Hydrogen in a lens-shaped cavity and an electric field

Hard paraboloids keep an electron to r + z < 2 and r − z < 4, with H = −½∇² − 1/r + 0.2z, in atomic units. Enclose E, the lowest level with L_z = 0, in the 3D continuum.

Bounds are rounded outwards (lower ones down, upper ones up), as are the least and greatest ratios before they are added. Gaps come from the printed numbers.

The cavity runs from z = −2 to 1, so the free atom gives E ≥ −0.5 − 0.4.

With ξ = r + z, η = r − z and ψ = f(ξ)g(η), r(H − ε)ψ/ψ = α(ξ) + β(η) − 1, where
  αf = −ξf″ − f′ + (0.05ξ² − ½εξ)f,
  βg = −ηg″ − g′ + (−0.05η² − ½εη)g.
For positive f and g that vanish at the wall, min α + min β ≥ 1 proves E ≥ ε, and max α + max β ≤ 1 proves E ≤ ε, since (H − ε)ψ/ψ then has one sign (Barta). Put ξ = 2t in f and η = 4t in g, with derivatives in t from now on. When a quotient's numerator and denominator are expanded in t^j(1 − t)^(n − j), it is a weighted mean of the ratios of their coefficients.

At ε = 0.02:
  αf = −½t f″ − 0.5f′ − (0.02t − 0.2t²)f, and a finite α needs f″(1) = −f′(1),
  f = (1 − t)(13 − 6t + t²) = 13 − 19t + 7t² − t³,
  α = (9.5 − 4.76t + 2.72t² − 1.22t³ + 0.2t⁴)/(13 − 6t + t²),
  with ratios 9.5/13 ≈ 0.73077, 33.24/46 ≈ 0.72261, 45.44/61 ≈ 0.74492, 27.94/36 ≈ 0.77611, 6.44/8 ≈ 0.80500.
  βg = −0.25t g″ − 0.25g′ − (0.04t + 0.8t²)g, and a finite β needs g″(1) = −g′(1),
  g = (1 − t)(44 − 5t + 5t² − 8t³ − t⁴ + t⁵) = 44 − 49t + 10t² − 13t³ + 7t⁴ + 2t⁵ − t⁶,
  β = (12.25 + 0.49t − 3.5t² + 7.3t³ − 12.68t⁴ + 6.44t⁵ + 0.76t⁶ − 0.8t⁷)/(44 − 5t + 5t² − 8t³ − t⁴ + t⁵),
  with ratios 12.25/44 ≈ 0.27841, 86.24/303 ≈ 0.28462, 256.69/899 ≈ 0.28553, 425.9/1482 ≈ 0.28738, 420.07/1457 ≈ 0.28831, 241.8/849 ≈ 0.28481, 75.99/270 ≈ 0.28144, 10.26/36 ≈ 0.28500.
Since 0.7226 + 0.2784 > 1, E ≥ 0.02.

At ε = 0.06:
  αf = −½t f″ − 0.5f′ − (0.06t − 0.2t²)f,
  f = (1 − t)(114 − 52t + 7t² + t³) = 114 − 166t + 59t² − 6t³ − t⁴,
  α = (83 − 41.84t + 17.92t² − 10.82t³ + 1.34t⁴ + 0.2t⁵)/(114 − 52t + 7t² + t³),
  with ratios 83/114 ≈ 0.7281, 373.16/518 ≈ 0.7204, 680.56/939 ≈ 0.7248, 621.9/850 ≈ 0.7316, 281.1/385 ≈ 0.7301, 49.8/70 ≈ 0.7114.
  βg = −0.25t g″ − 0.25g′ − (0.12t + 0.8t²)g,
  g = (1 − t)(52 − 3t + 5t² − 9t³ − 3t⁴ + 2t⁵) = 52 − 55t + 8t² − 14t³ + 6t⁴ + 5t⁵ − 2t⁶,
  β = (13.75 − 0.49t − 3.99t² + 15.05t³ − 20.92t⁴ + 7.56t⁵ + 2.16t⁶ − 1.6t⁷)/(52 − 3t + 5t² − 9t³ − 3t⁴ + 2t⁵),
  with ratios 13.75/52 ≈ 0.2644, 95.76/361 ≈ 0.2653, 281.82/1079 ≈ 0.2612, 469/1791 ≈ 0.2619, 470.83/1771 ≈ 0.2659, 276.6/1036 ≈ 0.2670, 88.08/330 ≈ 0.2669, 11.52/44 ≈ 0.2618.
Since 0.732 + 0.267 < 1, E ≤ 0.06.

Polynomials fitted to flatten α and β do better, and are checked exactly. Numerical solutions guide the fits and each ε. The ranges are taken at ε ≈ E, and gaps are relative to the rise 0.545 above the free level.
degree | range of α | range of β | lower | upper | relative gap | seconds
2 | 0.49 | 0.72 | −1.1 | 0.8 | 3.5 | 0.1
3 | 0.015 | 0.15 | −0.11 | 0.16 | 0.50 | 0.2
4 | 0.0065 | 0.031 | 0.019 | 0.079 | 0.11 | 0.2
6 | 3.0e-6 | 4.0e-4 | 0.04498 | 0.04558 | 0.0011 | 0.1
8 | 8.7e-8 | 7.0e-6 | 0.045296 | 0.045308 | 2.2e-5 | 0.2
11 | 7.2e-12 | 4.5e-9 | 0.0453020061 | 0.0453020128 | 1.2e-8 | 0.2
α and β approach the separation constants 0.7288 and 0.2712 (uncertified).

Varying the coefficient of z:
coefficient of z | lower | upper
−0.2 | 0.19967 | 0.19968
0 | 0.12669 | 0.12670
0.2 | 0.04530 | 0.04531
0.4 | −0.04484 | −0.04483
E is concave in that coefficient, so at 0.2 the chords give −0.451 ≤ ⟨z⟩ ≤ −0.406.